Temple's bound with a proved gap for an 11-site piece of the triangular lattice in the Hubbard model

The sites, with one orbital each, lie on a triangular grid:

 1   2   3   4
   5   6       7   8
     9  10      11

The 16 nearest-neighbour bonds are 1–2–3–4, 5–6, 7–8, 9–10, 1–5, 2–5, 2–6, 3–6, 4–7, 5–9, 6–9, 6–10, 7–11 and 8–11. The Hamiltonian is H = −t Σ hᵢⱼ + U Σ nᵢ↑nᵢ↓, where hᵢⱼ = Σσ (c†ᵢσ cⱼσ + h.c.) hops along a bond. Here t = 1 and U = 1.5, so energies are in units of t.

With seven electrons and total spin 1/2, this finite lattice model has 29,040 multiplets, with energies E₀ ≤ E₁ ≤ …. We bound E₀ from both sides, using only products of the Hamiltonian with vectors.

Bounds are rounded outwards: lower ones (including Temple's ρ) down, and upper ones (the mean energies) up. Differences and percentages come from the printed numbers.

Temple's inequality says that a state with mean energy m and variance σ² gives E₀ ≥ m − σ²/(ρ − m), provided that m < ρ ≤ E₁. It follows from ⟨(H − E₀)(H − ρ)⟩ ≥ 0. A Ritz value for E₁ is an upper bound, so it can't serve as ρ. But the repulsion is positive, so no level Eⱼ falls as U grows, and at U = 0 all are known. The one-electron levels are −3.4720, −2.2064, −1.3175, −1.0586, 0, 0.5730, 1, 1.1616, 1.5753, 1.7151 and 2.0296. Listing their occupations from the lowest up, the free doublets begin:

level | occupations | energy
E₀ | 2221 | −15.0504
E₁ | 2212 | −14.7915
E₂ | 22201 | −13.9918
E₃ | 2122 | −13.9026
E₄–E₅ | 22111 | −13.7329
E₆ | 22021 | −13.4740
E₇ | 222001 | −13.4188
E₈–E₉ | 221101 | −13.1599
E₁₀ | 2220001 | −12.9918

The free E₁ gives ρ = −14.792, but at U = 1.5 the best trial state has m = −13.655723, which is above it. So start from E₁₀ ≥ −12.992 and raise U in steps, with the start and the steps planned from the numerical low spectrum up to the final U. Eⱼ ≥ x means that at most j levels lie below x, so finding i of them in a window under x leaves at most j − i below the window, there and at all larger U. Residuals verify each value to 10⁻⁴ (0.8 s in all, without the planning).

U | known | eigenvalues found below that | conclusion
0.1 | E₁₀ ≥ −12.992 | −13.0383, −13.0559 | E₈ ≥ −13.056
0.3 | E₈ ≥ −13.056 | −13.0933, −13.1210 | E₆ ≥ −13.122
0.5 | E₆ ≥ −13.122 | −13.1632, −13.2186, −13.3706, −13.4654 | E₂ ≥ −13.466
1.35 | E₂ ≥ −13.466 | −13.5011 | E₁ ≥ −13.502

So ρ = −13.502 is valid at U = 1.5, whereas such a chain from E₆ or E₈ is estimated to end near −13.80 or −13.59. The trial states are Lanczos vectors grown from the free ground doublet, which has Σ⟨nᵢ↑nᵢ↓⟩ = 0.0674 + 0.1253 + 0.1005 + 0.0627 + 0.0698 + 0.0982 + 0.1331 + 2×0.0867 + 0.1364 + 0.1156 = 1.0824, and so m ≈ −15.0504 + 1.5×1.0824. The tridiagonal matrix begins with −13.43, −6.48, −4.09, −2.57, −1.65 on its diagonal and 1.20, 2.47, 4.45, 5.30 beside it. Lehmann's bound is Temple's for the vector of the same Krylov space that makes it highest. Widths are shares of the 0.230 that m gains in all.

Lanczos steps | m ≥ E₀ | σ² | ρ − m | Temple | width | Lehmann | width
0 | −13.426 | 1.43 | −0.076 | no bound | – | no bound | –
1 | −13.627 | 0.166 | 0.125 | −14.96 | 580% | −14.84 | 527%
2 | −13.6462 | 0.0429 | 0.1442 | −13.95 | 132% | −13.88 | 102%
3 | −13.651 | 0.0154 | 0.149 | −13.76 | 47% | −13.722 | 31%
4 | −13.652 | 0.00741 | 0.150 | −13.702 | 22% | −13.682 | 13%
6 | −13.6542 | 0.00285 | 0.1522 | −13.673 | 8.2% | −13.6620 | 3.4%
8 | −13.6548 | 0.00149 | 0.1528 | −13.6646 | 4.3% | −13.6578 | 1.3%
10 | −13.65514 | 0.00113 | 0.15314 | −13.6626 | 3.2% | −13.6566 | 0.63%
12 | −13.65545 | 0.000881 | 0.15345 | −13.6612 | 2.5% | −13.65626 | 0.35%
15 | −13.65569 | 0.000183 | 0.15369 | −13.6569 | 0.53% | −13.65599 | 0.13%
20 | −13.655723 | 0.0000031 | 0.153723 | −13.655744 | 0.0091% | −13.655734 | 0.0048%

Taking E₀ ≈ −13.655723, after two steps the upper bound is off by 0.0095 and Temple's by 0.29. The inequality allows the admixed states to sit at ρ, 0.154 above E₀, while their typical excitation energy σ²/(m − E₀) is 0.0429/0.0095 ≈ 4.5. The numerical E₁ ≈ −13.379 in place of ρ would narrow Temple's last bracket by a factor of 1.80. Temple's last bound is −13.655744, and Lehmann's best gives −13.655734 ≤ E₀ ≤ −13.655723. This doublet is nondegenerate, with the next at least 0.153723 higher.